Proving the ground-state spin of a ligand-bridged chain of ions of spin 1/2, 3/2 and 1/2, with an extra electron as the hopping varies

The cluster has seven orbitals and 10 electrons, with model parameters in eV:
- ions A and C: orbital d₁ at ε = −2; U = 6
- ligands L and M: orbital p at ε = −4; U = 4
- ion B: orbitals d₁, d₂ and d₃ at ε = −10; U = 6, J = 1
Each atom has Σ εᵢnᵢ + U Σ nᵢ↑nᵢ↓, plus Kanamori's (U − 5J/2)nᵢnⱼ − 2J Sᵢ·Sⱼ + J(c†ᵢ↑c†ᵢ↓cⱼ↓cⱼ↑ + h.c.) for each pair of its orbitals. The hopping −t Σσ (c†ᵢσ cⱼσ + h.c.) has t = 1.2 for A(d₁)–L(p), B(d₁)–L(p), B(d₁)–M(p) and C(d₁)–M(p).

Let H(λ) be this Hamiltonian with every hopping multiplied by λ. E(S) is the finite model's lowest energy with 10 electrons and total spin S. Which spin is lowest at each point of 0.6 ≤ λ ≤ 2?

Lower bounds are rounded down, intervals where the spin is proved are rounded inwards, and those that contain a crossing outwards. Percentages come from the printed intervals.

Values on a grid prove nothing in between, but each E is a minimum of functions linear in λ, and so is concave. It therefore lies above the chord through any two lower bounds, between their points, and below the straight line ⟨H(λ)⟩ of any one trial state, whose slope is that state's hopping energy per unit λ. The lower bounds below come from verified Cholesky factorizations (the numbers of multiplets are 196 for S = 0, 210 for S = 1 and 35 for S = 2; 0.5 s in all), and the lines from the lowest state at each point, rounded upwards.

λ | E(0) ≥ | line above E(0) | E(1) ≥ | line above E(1) | E(2) ≥ | line above E(2)
0.6 | −29.4119 | −28.5792 − 1.3876λ | −29.4639 | −28.5761 − 1.4794λ | −29.4827 | −28.5788 − 1.5061λ
0.8 | −29.7380 | −28.2375 − 1.8755λ | −29.7995 | −28.3049 − 1.8681λ | −29.8194 | −28.3409 − 1.848λ
1 | −30.1624 | −27.7957 − 2.3665λ | −30.2078 | −28.0008 − 2.2068λ | −30.2169 | −28.1017 − 2.115λ
1.08 | −30.3594 | −27.5963 − 2.5583λ | −30.3893 | −27.8729 − 2.3299λ | −30.3897 | −28.0088 − 2.2044λ
1.1 | −30.4110 | −27.5449 − 2.6054λ | −30.4362 | −27.8405 − 2.3597λ | −30.4340 | −27.986 − 2.2253λ
1.185 | −30.6409 | −27.3214 − 2.8011λ | −30.6421 | −27.7012 − 2.4816λ | −30.6268 | −27.8907 − 2.3088λ
1.2 | −30.6831 | −27.2813 − 2.8347λ | −30.6794 | −27.6764 − 2.5024λ | −30.6615 | −27.8742 − 2.3226λ
1.5 | −31.6272 | −26.4762 − 3.4339λ | −31.5067 | −26.5505 − 3.304λ | −31.3948 | −27.5664 − 2.5521λ
2 | −33.5269 | −25.3233 − 4.1017λ | −33.3688 | −25.2174 − 4.0756λ | −32.7372 | −27.1474 − 2.7948λ

The lines above E(0) from λ = 1.5 and 2 meet at λ ≈ 1.7264, at a height of −32.4045. The nearest rival chord, under E(1), is at −32.3499 there and clears both ends too, so S = 0 on that whole interval. Between λ = 1 and 1.08, the chord under E(1) minus the line −28.1017 − 2.115λ above E(2) goes from 0.0089 to −0.0034, which gives S = 2 from 1 up to 1.057. Between λ = 1.1 and 1.185, the chord under E(0) minus the line −27.8405 − 2.3597λ above E(1) goes from 0.02517 to −0.0041555, which gives S = 1 from 1.1 up to 1.172. Between λ = 1.2 and 1.185, the chord under E(1) minus the line −27.2813 − 2.8347λ above E(0) goes from 0.00354 to −0.0016805, which gives S = 0 from 1.2 down to 1.190. The points were chosen one at a time, each near the middle of a long stretch that was still open. Using every interval's chords and the lines from its two ends, they decide this much:

point added | proved | share of the range left open
0.6 and 2 | S = 2 on (0.6, 0.61); S = 0 on (1.88, 2) | 91%
1 | S = 2 on (0.6, 0.65) and (0.97, 1); S = 0 on (1.84, 2) | 83%
1.5 | S = 2 on (0.6, 0.65) and (0.97, 1.01); S = 0 on (1.36, 2) | 48%
1.2 | S = 2 on (0.6, 0.65) and (0.97, 1.03); S = 1 on (1.14, 1.16); S = 0 on (1.2, 2) | 34%
0.8 | S = 2 on (0.6, 1.03); S = 1 on (1.14, 1.16); S = 0 on (1.2, 2) | 11%
1.1 | S = 2 on (0.6, 1.059); S = 1 on (1.089, 1.182); S = 0 on (1.192, 2) | 2.9%
1.08 | S = 2 on (0.6, 1.0817); S = 1 on (1.0845, 1.1825); S = 0 on (1.1913, 2) | 0.83%
1.185 | S = 2 on (0.6, 1.0817); S = 1 on (1.0845, 1.188); S = 0 on (1.1895, 2) | 0.31%

The quintet and the triplet cross somewhere in 1.0817 ≤ λ ≤ 1.0845. At λ = 1.08 their lines' slopes are −2.2044 and −2.3299, so raising λ favours the triplet. The triplet and the singlet cross somewhere in 1.1880 ≤ λ ≤ 1.1895. At λ = 1.185 their lines' slopes are −2.4816 and −2.8011, so raising λ favours the singlet.